Bounds on ground-state correlations in the spinless model with two repulsions on the diamond chain with flux π at n = 1/3

Spinless fermions move on an infinite one-dimensional lattice with sites A, B and C in each cell. Each cell's bonds, with the far end's cell offset in brackets, are of three types:
  α: A–B, A–C, B–A(1), with t = 1, V = 6; C–A(1), with t = −1, V = 6
  β (farther pairs): B–C, with t = 0, V = 1.5
  γ (farther pairs): A–A(1), with t = 0, V = 1.5
Coordination numbers are 6 for A, and 3 for B and C.

  H = Σ_bonds [−t T_ij + V n_i n_j],

with T_ij = c†_i c_j + h.c. and n_i = c†_i c_i. There are n = 1/3 fermions per site, or 1 per cell, and e is the ground-state energy per site. What can be proved about ⟨n(A0) n(A1)⟩ and ⟨T(A0,B0)⟩ and about other local means, in any ground state averaged over the translations and point symmetries of H? Sites are named by position, so B1 is site B of cell 1.

Bounds and proved ranges are rounded outwards (lower ends down, upper ends up), and a tiny safety margin can shift even round values. Percentages and ratios come from the printed numbers.

The state's expectation values (moments) have the given density, and obey four more kinds of constraint. Minimizing and maximizing a mean over all symmetric moments that do so is a semidefinite program, whose dual certifies the range. Symmetries may change signs of c, so within a type a hopping on a bond of opposite t counts with a minus sign.

Positivity: ⟨O†O⟩ ≥ 0 for every O on one bond, and for all linear combinations of the following. Operators are taken from windows: those of radius 0 to 5, counted in bonds, around the site A0 hold 1, 7, 13, 19, 25 and 31 sites. The largest supplies c_i. That of radius 2 supplies n_i; c†_i c_j; c_i c_j; ñ_i c_j. Here a pair i, j is a bond; ñ_i = n_i − ½. Adjoints are included. Positivity is also imposed for all O on the sites A0 B0 C0 A1 B1 C1 A2. These involve 791 moments and give e ≥ −0.2420.

Energy: a ground state lies below every trial state. Uncorrelated sites, filled at random, have energy 1. A Hartree–Fock state in a quadrupled cell (densities that differ by up to 0.88 on equivalent sites) gives e ≤ −0.1680. A matrix-product state of bond dimension 16 gives e ≤ −0.2236. So the moments' energy is held below −0.2236.

Stationarity: ⟨[H, O]⟩ = 0 for every number-conserving O. A search among O of low degree gave 19 independent equations with no new moments, raising the bound to −0.2418. An example follows.
O = c†_i c_j − h.c., with i = B1, j = A1, gives after merging equivalent terms
  −2⟨n(A1)⟩ + 2⟨n(B1)⟩ + ⟨T(B0,B1)⟩ − ⟨T(C0,B1)⟩ − 4.5⟨n(B1) T(A1,C1)⟩ + 4.5⟨n(A1) T(B1,A2)⟩ − 1.5⟨n(A0) T(A1,B1)⟩ − 6⟨n(B0) T(A1,B1)⟩ − 6⟨n(C0) T(A1,B1)⟩ = 0.
From the best trial state's unrounded means these terms are about −0.46, 0.77, 0.31, 0.31, −0.41, 0.27, −0.19, −0.30 and −0.30, which cancel to two decimals. Without stationarity, the moments found at the lowest and highest ⟨n(A0) n(A1)⟩ make it 0.28 and −0.29.

Stability: the state is a ground state of H − μN for some chemical potential μ, so ⟨O†[H − μN, O]⟩ ≥ 0. This is imposed for linear combinations of one-site operators from the window of radius 2. Since μ is unknown, they have to conserve N. For Hermitian O it is the sum rule ⟨[O, [H, O]]⟩ ≥ 0:
  O = n(A0) gives 4⟨T(A0,B0)⟩ ≥ 0.

The table has the proved ranges as constraints are added, and then as some are weakened again.
constraints | ⟨n(A0) n(A1)⟩ | ⟨T(A0,B0)⟩ | seconds
single bonds and energy | 0.000 to 0.861 | 0.167 to 0.708 | <0.1
positivity and energy | 0.021 to 0.172 | 0.275 to 0.411 | 8
+ stationarity | 0.046 to 0.116 | 0.298 to 0.379 | 8
+ stability | 0.046 to 0.116 | 0.298 to 0.379 | 9
all four, with the mean-field ceiling −0.1680 | 0.008 to 0.193 | 0.219 to 0.392 | 7
no energy ceiling | 0.000 to 0.693 | −0.001 to 0.392 | 4
no energy ceiling and no stability | 0.000 to 0.693 | −0.453 to 0.392 | 6
For ⟨n(A0) n(A1)⟩, stationarity narrows the range by 54%. With no ceiling it is 9.9 times as wide. For ⟨T(A0,B0)⟩, stationarity narrows the range by 40%. With no ceiling it is 4.9 times as wide, and there stability cuts 53% of the range.

With all constraints, the proved ranges are these, beside uncertified values.
mean | bonds apart | proved range | best trial state | mean field
⟨n(B0)⟩ | 0 | 0.360 to 0.400 | 0.385 | 0.389
⟨n(A0)⟩ | 0 | 0.201 to 0.279 | 0.230 | 0.223
⟨T(A0,B0)⟩ | 1 | 0.298 to 0.379 | 0.349 | 0.298
⟨T(A0,B1)⟩ | 2 | −0.092 to 0.092 | 0.000 | 0.000
⟨T(A0,A2)⟩ | 2 | −0.104 to 0.104 | 0.000 | 0.000
⟨T(B0,B1)⟩ | 2 | 0.130 to 0.424 | 0.315 | 0.164
⟨n(A0) n(A1)⟩ | 1 | 0.046 to 0.116 | 0.072 | 0.050
⟨n(A0) n(B0)⟩ | 1 | 0.007 to 0.019 | 0.015 | 0.011
⟨n(B0) n(C0)⟩ | 1 | 0.112 to 0.224 | 0.165 | 0.228
⟨n(B0) n(C1)⟩ | 2 | 0.093 to 0.248 | 0.143 | 0.131
⟨n(A0) n(A2)⟩ | 2 | 0.000 to 0.092 | 0.042 | 0.015
⟨n(A0) n(B1)⟩ | 2 | 0.058 to 0.155 | 0.100 | 0.127

The ranges prove, for instance, ⟨n(B0)⟩ > ⟨n(A0)⟩, ⟨n(A0) n(A1)⟩ > ⟨n(A0) n(B0)⟩, ⟨n(B0) n(C0)⟩ > ⟨n(A0) n(B0)⟩ and ⟨n(B0) n(C1)⟩ > ⟨n(A0) n(A2)⟩. They exclude the mean-field value of ⟨n(B0) n(C0)⟩. The energy itself is known to 1.5% of the 1.2236 gained over the uncorrelated sites: −0.2418 ≤ e ≤ −0.2236.